Boundary terms in a cluster bound for the attractive Hubbard model on the two-leg ladder at n = 1/4

Spin-½ electrons move on an infinite one-dimensional lattice with sites A and B in each cell. Each cell's bonds, with the far end's cell offset in brackets, are of two types:
  α (legs): A–A(1), B–B(1), with t = 1
  β (rungs): A–B, with t = 0.7
Each site has three bonds.

  H = −Σ_bonds t T_ij + Σ_sites U d_i,

with T_ij = Σ_σ (c†_iσ c_jσ + h.c.), n_i = n_i↑ + n_i↓ and d_i = n_i↑ n_i↓. Here U = −4. There are n = 1/4 electrons per site, or 1/2 per cell, and e is the ground-state energy per site.

Take the cluster A0 B0 A1 B1 A2 B2, with sites numbered 1 to 6 in that order. Sites are named by position, so B1 is site B of cell 1. Which equalities between the means of equivalent operators raise its lower bound on e most, starting from equal weights?

Bounds are rounded outwards (lower ones down, upper ones up). Gaps and percentages come from the printed numbers.

Averaging a ground state over the lattice's symmetries keeps its energy and gives equivalent terms equal means. All sites are equivalent. So if a cluster operator h has the same total coefficient, for each type of term, as one cell of H − μ Σ n_i, then 2e − 0.5μ = ⟨h⟩, which is at least the lowest level λ of h over all sectors of particle number and Sᶻ. Each bound has its own best μ, and a cluster's means refer to a mixture of the lowest states of h with the right density. The cluster has the bonds α 13 24 35 46, β 12 34 56. Equal weights give
  h = −0.5(T_13 + T_24 + T_35 + T_46) − (7/30)(T_12 + T_34 + T_56) − (4/3)(d_1 + d_2 + d_3 + d_4 + d_5 + d_6) − μ[(1/3)(n_1 + n_2 + n_3 + n_4 + n_5 + n_6)],
and e ≥ −0.8796 at μ ≈ −3.52. The largest sector has 400 states. Some of the means that should agree are (uncertified)
  d_1 0.034, d_3 0.135;
  T_12 0.248, T_34 0.652;
  n_1 0.157, n_3 0.437.

Upper bounds come from trial states. Uncorrelated sites, filled at random so as to minimize just the on-site terms, have energy −0.5. A BCS state (on-site pair amplitudes up to 0.24) gives e ≤ −0.7509. Matrix-product states of bond dimension 16, 40 and 100 give e ≤ −0.7739, −0.7754 and −0.7756. A gap is the distance from a lower bound to −0.7756, relative to the energy −0.5 + 0.7756 = 0.2756 gained over the uncorrelated sites.

If operators F and G are equivalent in the lattice, a multiple of F − G may be added to h, and the best one forces ⟨F⟩ = ⟨G⟩. Below, operators are averaged over the permutations generated by (1 2)(3 4)(5 6) and (1 5)(2 6). We write P_ij = c†_i↑ c†_i↓ c_j↓ c_j↑ + h.c., X_ij = Σ_σ (c†_iσ c_jσ + h.c.) n_i,−σ and Y_ij = Σ_σ (c†_iσ c_jσ + h.c.)(n_i,−σ − n_j,−σ)². For the five types of operator whose means disagree most, among simple ones on up to three orbitals, imposing just the most violated relation gives
  T_34 − T_12, with mean 0.404: e ≥ −0.8557;
  Y_34 − Y_12, with mean 0.328: e ≥ −0.8625;
  n_3 − n_1, with mean 0.280: e ≥ −0.8480;
  P_34 − P_12, with mean 0.202: e ≥ −0.8593;
  X_34 − X_12, with mean 0.164: e ≥ −0.8625.
Each step below makes such trials and keeps the best, reoptimizing all coefficients. An arrow is a translation, and ~ another symmetry.
step | F | G | their sites | ⟨F⟩, ⟨G⟩ before | both after | lower bound | its rise as a share of the starting gap
1 | n_3 | n_1 | A1 → A0 | 0.437, 0.157 | 0.250 | −0.8480 | 30%
2 | X_13 | X_31 | A0 A1 ~ A1 A0 | 0.157, 0.139 | 0.143 | −0.8405 | 7.2%
3 | Y_12 | Y_34 | A0 B0 → A1 B1 | 0.253, 0.171 | 0.207 | −0.8361 | 4.2%
4 | T_12 | T_34 | A0 B0 → A1 B1 | 0.392, 0.384 | 0.387 | −0.8358 | 0.3%
5 | P_12 | P_34 | A0 B0 → A1 B1 | 0.133, 0.129 | 0.129 | −0.8357 | 0.1%

Steps 2, 3 and 5 bring in operators that h did not contain. Rounded to three decimals, the final certificate, at μ = −3.343, adds to h
  1.741(n_3 − n_1) + 2.168(X_13 − X_31) + 0.118(Y_12 − Y_34) + 0.128(T_12 − T_34) + 0.039(P_12 − P_34).
With 0, 1, 2, … electrons the lowest levels are about 0.000, 0.17, −0.00002, 0.22, 0.003, 0.28, 0.041, 0.40, 0.09, 1.45, 2.13, 4.08, 5.37. The proved minimum gives e ≥ [−0.0001 − 3.343 × 0.5]/2 = −0.8358. A separate certificate, not shown, has less rounded coefficients, and its own minimum over all particle numbers gives −0.8357.

Optimizing the weights of H's terms imposes 3 relations and gives −0.8351. Whole families, with S_i the spin at i, S_ij = ½ c†_i σ c_j + h.c. (σ being the Pauli matrices) and R_kij = c†_k↑ c†_k↓ (c_i↓ c_j↑ + c_j↓ c_i↑) + h.c., add to that:
family | more relations | lower bound | share of that gap closed
+ S_i·S_j | 1 | −0.8350 | 0.2%
+ X_ij | 3 | −0.8350 | 0.2%
+ Y_ij | 1 | −0.8350 | 0.2%
+ n_k T_ij | 3 | −0.8350 | 0.2%
+ S_k·S_ij | 3 | −0.8350 | 0.2%
+ R_kij | 3 | −0.8350 | 0.2%
+ n_i n_j | 1 | −0.8350 | 0.2%
+ the families on up to two orbitals together | 11 | −0.8350 | 0.2%
+ the families on up to three orbitals together | 30 | −0.8350 | 0.2%
The single families' largest mismatches at the optimized weights are S_1·S_2 −0.0155 against S_3·S_4 −0.0163; X_34 0.106 against X_12 0.103; Y_34 0.211 against Y_12 0.206; n_3 T_14 0.056 against n_1 T_23 0.054; S_1·S_23 −0.041 against S_3·S_14 −0.042; R_134 0.106 against R_312 0.103; n_3 n_4 0.022 against n_1 n_2 0.021.
The families P_ij, n_i d_j, d_i d_j, d_k T_ij, n_k n_i n_j, n_k S_i·S_j and d_k S_i·S_j, with 15 relations in all, gain next to nothing alone and have no row. The last row took <0.1 s from a warm start, and the five chosen relations reach 98% of its gain over their starting point.

The gap 0.0594 of the best bound splits among the terms of H by the difference of their uncertified means:
term | coefficient per site | mean in the bound | in the best trial state | part of the gap
d_i | −4 | 0.06434 | 0.07009 | −0.0230
T_ij on α bonds | −1 | 0.44088 | 0.36422 | 0.0767
T_ij on β bonds | −0.35 | 0.39048 | 0.37457 | 0.0056
These approximate parts add up to 0.0593.

Result: −0.8350 ≤ e ≤ −0.7756, a gap of 22%. The lower bound comes from adding the family S_i·S_j, by a separate certificate that is not shown. The best mean-field energy found, −0.7509, is too high by 0.0247 to 0.0841.